Second-order perturbation theory made rigorous: a lower bound on the ⁴S° energy of Ba⁴⁹⁺

In Ba⁴⁹⁺, N = 7 electrons move around a fixed nucleus of charge Z = 56. In atomic units their nonrelativistic Hamiltonian is H = Σ h_i + Σ 1/r_ij, with h = −½∇² − Z/r and the second sum over the 21 pairs. We bound E, the lowest energy with total spin S = 3/2, orbital angular momentum L = 0 and odd parity, in the continuum and not just in a basis set. H conserves those and the z components of S and L, so we fix them all. States and levels of H always mean those of this sector. Working is shown rounded, but the final bounds have been verified in interval arithmetic from the exact integrals. Bounds on E are rounded outwards, and the windows between them come from the printed numbers. Some other working uses unrounded values, so its last digits may not match, and a number printed as zero may only be small.

Shells and pairs
The levels of h are −Z²/2n², which is −1568 for the K shell (1s) and −392 for the L shell (2s and 2p). Call everything orthogonal to them external, or X. There h ≥ −Z²/18 = −174.2. The lowest occupation of the shells is K²L⁵, with a one-electron energy of −(13/8)Z² = −5096. Its only ⁴S° term comes from the configuration 1s² 2s² 2p³. Call it Φ. Here are the hydrogenic pair states ψ, with the mean number of pairs that Φ has in each. The last column is the squared norm of the part of ψ/r₁₂ in which both electrons are external.
pair | number | ⟨r₁₂⟩ | ⟨1/r₁₂⟩ | both external
1s² ¹S | 1 | 0.03906 | 35.00 | 601
1s2s ¹S | 1 | 0.1102 | 12.98 | 114
1s2s ³S | 3 | 0.1118 | 10.52 | 3.10
1s2p ¹P° | 3/2 | 0.09122 | 14.55 | 59.2
1s2p ³P° | 9/2 | 0.09610 | 12.64 | 13.7
2s² ¹S | 1 | 0.1512 | 8.422 | 26.5
2s2p ¹P° | 3/2 | 0.1201 | 10.72 | 40.2
2s2p ³P° | 9/2 | 0.1590 | 7.438 | 4.99
2p² ¹S | 0 | 0.1220 | 12.14 | –
2p² ³P | 3 | 0.1289 | 9.188 | 11.3
2p² ¹D | 0 | 0.1261 | 10.37 | –
The pairs 2s² ¹S and 2p² ¹S have the same symmetry. The element between them is 0.03371 for r₁₂.

The upper bound
Summed over the pairs, the repulsion is 35.00 + 12.98 + 3·10.52 + (3/2)·14.55 + (9/2)·12.64 + 8.422 + (3/2)·10.72 + (9/2)·7.438 + 3·9.188 = 243.8, so the hydrogenic state has the energy −4852.2. With Z − q in place of Z in its orbitals, it has −(13/8)(Z² − q²) + 4.354(Z − q). That is least at q = 1.34, and gives E ≤ −4855.1. Hydrogenic orbitals with the separate charges 55.6 for 1s, 54.2 for 2s and 53.1 for 2p, made orthogonal in order of n, give E ≤ −4856.7.

Floors under the other states
Bazley's inequality says that 1/r₁₂ ≥ Π(Π r₁₂ Π)⁻¹Π for any projector Π on pair states. For each pair we may choose Π according to where the other electrons are, since that commutes with everything that acts on the pair. Take Π to project on the KK, KL or LL pair states, whichever makes the number of K electrons 2. The resulting Hamiltonian conserves the occupation of the shells. With two K electrons, each pair within the K and L shells keeps a repulsion of 1/⟨r₁₂⟩. The exception is 2s² ¹S with 2p² ¹S, whose 2 × 2 matrix has to be inverted. That gives them 7.050 and 8.735, with −1.948 between them. All other pairs keep nothing.

In K²L⁴X, the K and L electrons must have spin 1 or 2. Of such terms, 1s² 2s² 2p² with 1s² 2p⁴ ³P keeps the least repulsion, 25.60 + 9.075 + 3·8.943 + 10.96 + 3·10.41 + 7.050 + 8.325 + 3·6.288 + 7.758 = 145.7 in 1s² 2s² 2p², likewise 157.1 in 1s² 2p⁴, and −1.1 between them. The lower eigenvalue of that matrix is 145.6. In the same way, each other occupation that occurs in the sector has a floor under its energy.
occupation | one-electron energy ≥ | lowest term | repulsion kept | floor
K²L⁴X | −4878.2 | 1s² 2s² 2p² with 1s² 2p⁴ ³P | 145.6 | −4732.6
K²L³X² | −4660.4 | 1s² 2s² 2p with 1s² 2p³ ²P° | 103.0 | −4557.5
KL⁵X | −3702.2 | – | 0 | −3702.2
KL⁴X² | −3484.4 | – | 0 | −3484.4
L⁶X | −2526.2 | – | 0 | −2526.2
L⁵X² | −2308.4 | – | 0 | −2308.4
Of the remaining occupations that symmetry doesn't rule out, K²L²X³ has the lowest floor, −4374.6.
Φ itself keeps a repulsion of 195.9, for an energy of −4900.1. So far, then, E ≥ −4900.2.

Treating Φ exactly
We needn't give up any repulsion in Φ. Let μ = ⟨Φ|H|Φ⟩ = −4852.2, and let R = (H − μ)Φ be the residual. Divide the states orthogonal to Φ into parts, such that H is at least the operator that equals μ + g_c on part c, and let w_c be the squared norm of R in that part. For a state aΦ + Σ χ_c, completing the square in each χ_c gives
⟨H − μ + x⟩ ≥ x|a|² + Σ [2 Re(a⟨χ_c|R⟩) + (x + g_c)|χ_c|²] ≥ [x − Σ w_c/(x + g_c)]|a|².
So E ≥ μ − x whenever every x + g_c is positive and x ≥ Σ w_c/(x + g_c). This is the Feshbach–Schur, or Löwdin, bound. Each gap g_c is a floor less μ.

Since Φ is an eigenstate of Σ h_i, R is just the part of (Σ 1/r_ij)Φ that is orthogonal to Φ. Its weight in KL⁴X² is 114 + 3·3.10 + (3/2)·59.2 + (9/2)·13.7 = 274. Its weight in K²L⁴X can be estimated from the spherical mean Y(r) of the potential that an outer electron feels from the others. The external part of Y times its orbital has a squared norm of ⟨Y²⟩ less the part within K and L, which is 4083 − 3643 = 440 for 2s and 4725 − 4316 = 409 for 2p. That adds up to 2107 over the outer electrons, and with exchange and the other moves it is 1738. Its whole squared norm is the variance σ² = 3054, and the lowest gap is g = 119.6. Temple's inequality would give x = σ²/g = 25.5. Our inequality with a single part needs x(x + 119.6) = 3054, or x = 21.6. But not all of R lies at the lowest floor. With one part for each occupation, x = 14.1:
part | weight w | gap g | w/(x + g)
K²L⁴X | 1738 | 119.6 | 13.0
K²L³X² | 143 | 294.7 | 0.5
KL⁵X | 286 | 1150 | 0.2
KL⁴X² | 274 | 1368 | 0.2
L⁶X | 12.0 | 2326 | 0.0
L⁵X² | 601 | 2544 | 0.2

Step 1
We can divide a part further by the hydrogenic shell n of its external electrons, counting the continuum as n = ∞. Beyond shell n, each has h ≥ −Z²/2(n + 1)². At each step we try separating the next shell wherever we can, as far as n = 4 for one external electron and n = 3 for two.

Fixing the angular momentum l of a lone external electron fixes the parity of the others and limits their L, which can rule out their lowest term. In each part of K²L⁴X that isn't yet divided by l, we try separating the l with the most weight among those that would raise the floor.

The Hamiltonian H′ behind the floors discards D = H − H′ ≥ 0, whose mean in Φ is Δ = 243.8 − 195.9 = 47.9. With P = |Φ⟩⟨Φ|, our bound amounts to dropping (1 − P)D(1 − P). If we drop (1 − τP)D(1 − τP) instead, R is multiplied by τ, and Φ loses (1 − τ)²Δ. Writing s = Σ w_c/(x + g_c), the condition becomes x ≥ (1 − τ)²Δ + τ²s, which at the best τ is x ≥ sΔ/(s + Δ).

Of the seven divisions that we try, we list the best two.
try | x falls by
separate n = 3 in K²L⁴X | 3.0
separate n = 3 in K²L³X² | 0.1
use the discarded repulsion | 3.0
So we use the discarded repulsion. Then x = 11.1, with s = 14.5.

Step 2
Of the seven divisions that we try, we list the best three.
try | x falls by
separate n = 3 in K²L⁴X | 1.9
separate l = 0 in K²L⁴X | 0.1
separate n = 3 in K²L³X² | 0.1
So we separate n = 3 in K²L⁴X. Then x = 9.2, with:
part | weight w | gap g | w/(x + g)
K²L⁴X with n = 3 for X | 582 | 119.6 | 4.5
K²L⁴X with n ≥ 4 for X | 1156 | 195.8 | 5.6

Step 3
The floors don't need any repulsion in Φ. So where Π would put a pair's electron back in the L shell to make K²L⁵, we can instead project on pairs with that electron in shell n = 3. The largest eigenvalue of r₁₂ is under 13.62/Z with a K partner and 16.81/Z with an L partner, so that shell's floor in K²L⁴X rises by 56(2/13.62 + 4/16.81) = 21.5. But Φ then keeps only its KK repulsion, so Δ grows to 218.2.

Of the eight divisions that we try, we list the best three.
try | x falls by
separate l = 0 in K²L⁴X with n = 3 for X | 0.0
separate n = 4 in K²L⁴X | 0.5
separate n = 3 in K²L³X² | 0.1
let the n = 3 electron of K²L⁴X feel the repulsion | −1.0
So we separate n = 4 in K²L⁴X. Then x = 8.7, with:
part | weight w | gap g | w/(x + g)
K²L⁴X with n = 4 for X | 164 | 195.8 | 0.8
K²L⁴X with n ≥ 5 for X | 992 | 231.1 | 4.1

Step 4
Of the eight divisions that we try, we list the best three.
try | x falls by
separate l = 0 in K²L⁴X with n = 3 for X | 0.0
separate l = 0 in K²L⁴X with n ≥ 5 for X | 0.0
separate n = 3 in K²L³X² | 0.1
let the n = 3 electron of K²L⁴X feel the repulsion | −0.8
We keep a try only if it lowers x by at least 0.2, before rounding. Here none does, so we stop.

The proof
Take x = 8.8. The lowest gap of any state is 119.6, so every x + g_c is positive, and Σ w_c/(x + g_c) = 581.63/128.35 + 163.65/204.58 + 992.23/239.86 + 143.25/303.54 + 286.22/1158.8 + 274.01/1376.6 + 11.967/2334.8 + 600.81/2552.6 = 10.63. With Δ = 47.92, that makes sΔ/(s + Δ) = 8.70 ≤ x. So E ≥ μ − 8.8, with μ ≥ −4852.3.

Result
−4861.1 ≤ E ≤ −4856.7. The window of 4.4 is 1.8% of the hydrogenic state's repulsion, where Bazley's inequality alone left 43.5.